Bose–Hubbard model on the chain of linked squares at filling 1/2

Each site of the infinite chain of linked squares (rings ABAB, each joined to the next by a link between A sites) holds any number of bosons, n = b†b. An A site (1/2 of all) has 2 ring bonds and 1 link bond, and a B site has 2 ring bonds.
H = −Σ_ring K_ij − ¼ Σ_link K_ij + Σ u_i, with K_ij = b_i†b_j + h.c. and u = 2n(n − 1), to which B sites add 3n.
Bound e, the lowest energy per site at mean density ⟨n⟩ = 1/2.

Bounds and percentage ranges are rounded outwards (lower ends down, upper ends up). Gaps and other percentages come from the printed numbers.

Anderson's bound writes H as a sum of overlapping cluster Hamiltonians h, each at least its lowest level. A chemical potential handles the density: replacing u by v = u + 0.7n shifts e by 0.35. Each h conserves N = Σ n, so small N can be diagonalized (levels at or near the minimum are rounded down, to certified floors). For the tail of large N, h is bounded by a sum of one-site floors, since ±K_ij ≤ n_i + n_j.
A ring bond, from A to B, has h = −K₁₂ + (4/9)v₁ + ½v₂. On |0, 2⟩, |1, 1⟩, |2, 0⟩ it is [5.7, −√2, 0; −√2, 389/180, −√2; 0, −√2, 2.4]. For N = 0…2 the lowest levels are 0, −0.18121, 0.6339. For whole n the floor is (8/9)n² − (71/45)n ≥ n − 76/45 on A and n² − 0.15n ≥ n − 0.15 on B, so h ≥ N − 331/180, which is at least 0.16111 from N = 2 on.
A link bond has h = −¼K₁₂ + (1/9)(v₁ + v₂). On |1, 1⟩, |2, 0⟩ (symmetrized) it is [7/45, −1/2; −1/2, 0.6]. For N = 0…2 the lowest levels are 0, −0.17223, −0.1694. For whole n the floor is (2/9)n² − (71/180)n ≥ 0.3n − 0.5 on each end, so h ≥ 0.3N − 1, which is at least −0.1 from N = 3 on.
So e ≥ −0.35 − 0.18121 + 1/4 × (−0.17223) ≥ −0.5743.

For the star of bonds around an A site, let h be 0.56u − 0.23n at the centre, plus the mean of 0.32u + 0.01n − 0.74K over its 2 ring neighbours, plus 0.01u + 0.08n − 0.125K for its link neighbour. For N = 0…4 the lowest levels are 0, −0.52647, −0.5226, −0.4741, −0.385, and none is below −0.2573 from there to N = 9. For whole n the floor is 1.12n² − 2.215n ≥ 0.2n − 1.295 on the centre, 0.32n² − 0.205n ≥ 0.2n − 0.085 on each of 2 tips and 0.02n² − 0.065n ≥ 0.2n − 0.875 on one tip, so h ≥ 0.2N − 2.34, which is at least −0.34 from N = 10 on.
For the star of bonds around a B site, let h be 0.68u + 0.11n at the centre, plus the mean of 0.43u + 0.27n − 1.26K over its 2 ring neighbours. For N = 0…4 the lowest levels are 0, −0.2024, −0.20411, 0.2076, 0.9419. For whole n the floor is 1.36n² − 0.47n ≥ 1.2n − 0.31 on the centre and 0.43n² − 0.925n ≥ 1.2n − 2.53 on each of 2 tips, so h ≥ 1.2N − 5.37, which is at least 0.63 from N = 5 on.
The stars add up to H with u replaced by u + 0.12n, so e ≥ −0.06 + 1/2 × (−0.52647) + 1/2 × (−0.20411) ≥ −0.4253.

Trial states bound e from above. The best Gutzwiller product of one-site states that was found has probabilities P(0), P(1), … ≈ 0.297, 0.629, 0.072, 0.002, <0.001, … with |⟨b⟩| = 0.75 on A, and 0.788, 0.202, 0.010, <0.001, … with |⟨b⟩| = 0.46 on B. From its unrounded amplitudes, on-site energy 0.50653 and hopping −0.76815 give e ≤ −0.2616. Products of clusters of 2 sites, holding 1/2 of the ring bonds, give −0.2882. Matrix-product states of bond dimension 2, 4, 8 and 12 give −0.3352, −0.3742, −0.3751 and −0.3752.

In the table, a cluster's bonds first have equal weights within a class, each with its share of its ends. Then each u, n and bond gets its own weight. The chemical potential is optimized for every entry. Sectors up to the listed N (lower for a row's smaller clusters) are certified one by one, on symmetric states, which hold the lowest level by Perron–Frobenius. A double star is a bond and every bond that touches it. 'With all neighbours' adds every adjacent site, and all bonds among them. A ball of radius 2 has the sites within two steps of one, and their bonds. Gaps from the reweighted bounds to −0.3752 are relative to T = 0.731, the size of the hopping energy in the matrix-product state.
clusters | sites | N ≤ | states in the largest sector | e ≥ (equal) | e ≥ (reweighted) | gap | seconds
bonds | 2, 2 | 24 | 25 | −0.5739 | −0.5350 | 22% | 0.1
stars | 4, 3 | 8 | 95 | −0.4421 | −0.4232 | 6.6% | 0.3
4-rings + link bonds | 4, 2 | 6 | 30 | −0.4382 | −0.4253 | 6.9% | 0.06
double stars | 5, 6 | 9 | 495 | −0.4165 | −0.3935 | 2.5% | 0.7
bonds with all neighbours | 5, 6 | 9 | 364 | −0.4079 | −0.3909 | 2.1% | 0.8
4-rings with all neighbours | 6 | 11 | 1316 | −0.3861 | −0.3844 | 1.3% | 0.6
balls of radius 2 | 7, 6 | 12 | 6594 | −0.3993 | −0.3845 | 1.3% | 3

Once averaged over the lattice's symmetries, a state has the same ⟨n⟩, ⟨u⟩ and ⟨K⟩ throughout each class, and reweighting exploits that. The optimum of the equally weighted 4-rings with all neighbours has these uncertified averages:
part | averages | its best share of the class's u or K
α: 2 A sites of degree 3 | ⟨n⟩ = 0.80, ⟨u⟩ = 0.13 | 0.95
β: 2 B sites of degree 2 | ⟨n⟩ = 0.19, ⟨u⟩ = 0.60 | 1.00
γ: 2 A sites of degree 1 | ⟨n⟩ = 1.01, ⟨u⟩ = 0.22 | 0.05
4 ring bonds α–β | ⟨K⟩ = 0.70 | 1.00
2 link bonds α–γ | ⟨K⟩ = 0.83 | 1.00
After reweighting, ⟨u⟩ = 0.14 on A sites, ⟨u⟩ = 0.61 on B sites, ⟨K⟩ = 0.71 on ring bonds and ⟨K⟩ = 0.77 on link bonds. Leaving the weights of n or of u unoptimized gives −0.3853 or −0.3844. With all weights free, also making equivalent sites agree on every P(n) up to n = 4 adds nothing visible. At the reweighted optimum (−0.3844) the 6-site cluster has N = 3 and 4 with weights 0.39 and 0.61. Thus −0.3844 ≤ e ≤ −0.3752, and the Gutzwiller bound is too high by 15% to 17% of T.

With the hopping scaled by s, using reweighted 4-rings with all neighbours:
s | e ≥ | Gutzwiller e ≤ | its largest |⟨b⟩|
1/4 | −0.0222 | 0.0001 | <0.01
1/2 | −0.0922 | −0.0002 | 0.20
3/4 | −0.2146 | −0.0904 | 0.68
5/4 | −0.5874 | −0.4665 | 0.78
3/2 | −0.8103 | −0.6892 | 0.78
2 | −1.2870 | −1.1630 | 0.78
As e is concave in s, the true hopping energy at s = 1 is at least (−0.5874 + 0.3752)/0.25 = −0.8488 and at most (−0.3752 + 0.2146)/0.25 = −0.6424.